Concavity in a coupling for hard-core bosons on a wheel with seven spokes

The bonds ⟨ij⟩ are 1–2, 1–7, 1–8, 2–3, 2–8, 3–4, 3–8, 4–5, 4–8, 5–6, 5–8, 6–7, 6–8, 7–8. N bosons, at most one to a site, have H = Σ [V nᵢnⱼ − t(bᵢ†bⱼ + bⱼ†bᵢ)]. Bound the lowest eigenvalue E(V) over the whole range given, and at its midpoint the ground-state mean O of dH/dV, which is Σ nᵢnⱼ.
  (a) N = 3; t = 1 on 1–2, 1–7, 2–3, 3–4, 4–5, 5–6, 6–7 and 2 elsewhere; −2 ≤ V ≤ 4
  (b) N = 3; t = 2; −1 ≤ V ≤ 3
  (c) N = 3; t = 3; 5 ≤ V ≤ 11

Bounds are rounded outwards (lower ones down, upper ones up). Percentages come from the rounded numbers as printed.

(a) No off-diagonal element is positive, so by Perron–Frobenius some ground state is nonnegative and has every symmetry. Up to the site permutations (1 2 3 4 5 6 7) and (1 2)(3 7)(4 6), the amplitudes (with their weights) are ψ₁ on 11100000 (7), ψ₂ on 11010000 (14), ψ₃ on 11001000 (7), ψ₄ on 11000001 (7), ψ₅ on 10101000 (7), ψ₆ on 10100001 (7), ψ₇ on 10010001 (7). The weight w counts the configurations that share an amplitude. H is symmetric for the squared norm Σ wψ², and ⟨H⟩ = Σ wψ(Hψ)/Σ wψ². On the amplitudes, H acts as
  (Hψ)₁ = 2Vψ₁ − 2ψ₂ − 4ψ₄ − 2ψ₆
  (Hψ)₂ = −ψ₁ + (−1 + V)ψ₂ − ψ₃ − 2ψ₄ − ψ₅ − 2ψ₆ − 2ψ₇
  (Hψ)₃ = −2ψ₂ + Vψ₃ − 2ψ₄ − 2ψ₅ − 4ψ₇
  (Hψ)₄ = −4ψ₁ − 4ψ₂ − 2ψ₃ + 3Vψ₄ − 2ψ₆
  (Hψ)₅ = −2ψ₂ − 2ψ₃ − 2ψ₅ − 4ψ₆ − 2ψ₇
  (Hψ)₆ = −2ψ₁ − 4ψ₂ − 2ψ₄ − 4ψ₅ + 2Vψ₆ − 2ψ₇
  (Hψ)₇ = −4ψ₂ − 4ψ₃ − 2ψ₅ − 2ψ₆ + (−2 + 2V)ψ₇

For any positive ψ, the lowest level is a weighted average of the entry-by-entry ratios Hψ/ψ, as the overlap of ψ with that nonnegative ground state shows. So the least ratio is a lower bound (Barta). Barta's bound at the two ends:
  at V = −2, ψ = (32, 32, 32, 47, 32, 47, 47) gives Hψ = (−474, −474, −474, −696, −474, −696, −696) and E ≥ −237/16 ≥ −14.82
  at V = 4, ψ = (8, 18, 21, 10, 42, 22, 22) gives Hψ = (−56, −125, −144, −70, −294, −144, −152) and E ≥ −7
A minimum of linear functions is concave, so in between E lies above the chord through these bounds: E ≥ −12.214 + 1.303V, with its left end kept and its slope rounded down.

The trial state (7, 10, 11, 9, 15, 13, 14) gives
  E ≤ [−4018 − 16100 − 9548 − 7308 − 15960 − 14560 − 16464 + (686 + 1400 + 847 + 1701 + 2366 + 2744)V]/(343 + 1400 + 847 + 567 + 1575 + 1183 + 1372) = (−83958 + 9744V)/7287,
so −10.911 ≤ E(1) ≤ −10.18. The midpoint's ground state is a trial state at both ends, so E(midpoint ± s) ≤ E(midpoint) ± sO. Thus (−7 + 10.18)/3 ≤ O ≤ (−10.18 + 14.82)/3, or 1.060 ≤ O ≤ 1.547. Numerically (uncertified) E(1) ≈ −10.188 and O ≈ 1.326, so the range is 37% of |O|.

(b) Now
  (Hψ)₁ = 2Vψ₁ − 4ψ₂ − 4ψ₄ − 2ψ₆
  (Hψ)₂ = −2ψ₁ + (−2 + V)ψ₂ − 2ψ₃ − 2ψ₄ − 2ψ₅ − 2ψ₆ − 2ψ₇
  (Hψ)₃ = −4ψ₂ + Vψ₃ − 2ψ₄ − 4ψ₅ − 4ψ₇
  (Hψ)₄ = −4ψ₁ − 4ψ₂ − 2ψ₃ + 3Vψ₄ − 4ψ₆
  (Hψ)₅ = −4ψ₂ − 4ψ₃ − 4ψ₅ − 4ψ₆ − 2ψ₇
  (Hψ)₆ = −2ψ₁ − 4ψ₂ − 4ψ₄ − 4ψ₅ + 2Vψ₆ − 4ψ₇
  (Hψ)₇ = −4ψ₂ − 4ψ₃ − 2ψ₅ − 4ψ₆ + (−4 + 2V)ψ₇

Barta's bound at the two ends:
  at V = −1, ψ = (19, 26, 28, 27, 34, 36, 39) gives Hψ = (−322, −444, −478, −461, −574, −614, −662) and E ≥ −222/13 ≥ −17.08
  at V = 3, ψ = (14, 28, 33, 17, 54, 31, 34) gives Hψ = (−158, −338, −399, −205, −652, −374, −408) and E ≥ −133/11 ≥ −12.10
The chord gives E ≥ −15.835 + 1.245V.

The trial state (5, 9, 10, 7, 14, 11, 12) gives
  E ≤ [−3010 − 17136 − 10780 − 5880 − 19600 − 13706 − 16464 + (350 + 1134 + 700 + 1029 + 1694 + 2016)V]/(175 + 1134 + 700 + 343 + 1372 + 847 + 1008) = (−86576 + 6923V)/5579,
so −14.590 ≤ E(1) ≤ −14.27. The ends then give (−12.1 + 14.27)/2 ≤ O ≤ (−14.27 + 17.08)/2, or 1.085 ≤ O ≤ 1.405. Numerically E(1) ≈ −14.279 and O ≈ 1.243, so the range is 26% of |O|.

(c) Now
  (Hψ)₁ = 2Vψ₁ − 6ψ₂ − 6ψ₄ − 3ψ₆
  (Hψ)₂ = −3ψ₁ + (−3 + V)ψ₂ − 3ψ₃ − 3ψ₄ − 3ψ₅ − 3ψ₆ − 3ψ₇
  (Hψ)₃ = −6ψ₂ + Vψ₃ − 3ψ₄ − 6ψ₅ − 6ψ₇
  (Hψ)₄ = −6ψ₁ − 6ψ₂ − 3ψ₃ + 3Vψ₄ − 6ψ₆
  (Hψ)₅ = −6ψ₂ − 6ψ₃ − 6ψ₅ − 6ψ₆ − 3ψ₇
  (Hψ)₆ = −3ψ₁ − 6ψ₂ − 6ψ₄ − 6ψ₅ + 2Vψ₆ − 6ψ₇
  (Hψ)₇ = −6ψ₂ − 6ψ₃ − 3ψ₅ − 6ψ₆ + (−6 + 2V)ψ₇

Barta's bound at the two ends:
  at V = 5, ψ = (14, 30, 36, 18, 60, 33, 36) gives Hψ = (−247, −531, −630, −300, −1062, −576, −630) and E ≥ −177/10 = −17.7
  at V = 11, ψ = (6, 17, 22, 7, 52, 17, 17) gives Hψ = (−63, −227, −295, −75, −699, −202, −220) and E ≥ −699/52 ≥ −13.45
The chord gives E ≥ −21.24 + 0.708V, with its left end kept and its slope rounded down.

The trial state (2, 5, 6, 2, 12, 5, 5) gives
  E ≤ [−798 − 7770 − 5796 − 1260 − 15372 − 5250 − 5670 + (56 + 350 + 252 + 84 + 350 + 350)V]/(28 + 350 + 252 + 28 + 1008 + 175 + 175) = (−41916 + 1442V)/2016,
so −15.576 ≤ E(8) ≤ −15.06. The ends then give (−13.45 + 15.06)/3 ≤ O ≤ (−15.06 + 17.7)/3, or 0.536 ≤ O ≤ 0.880. Numerically E(8) ≈ −15.095 and O ≈ 0.715, so the range is 48% of |O|.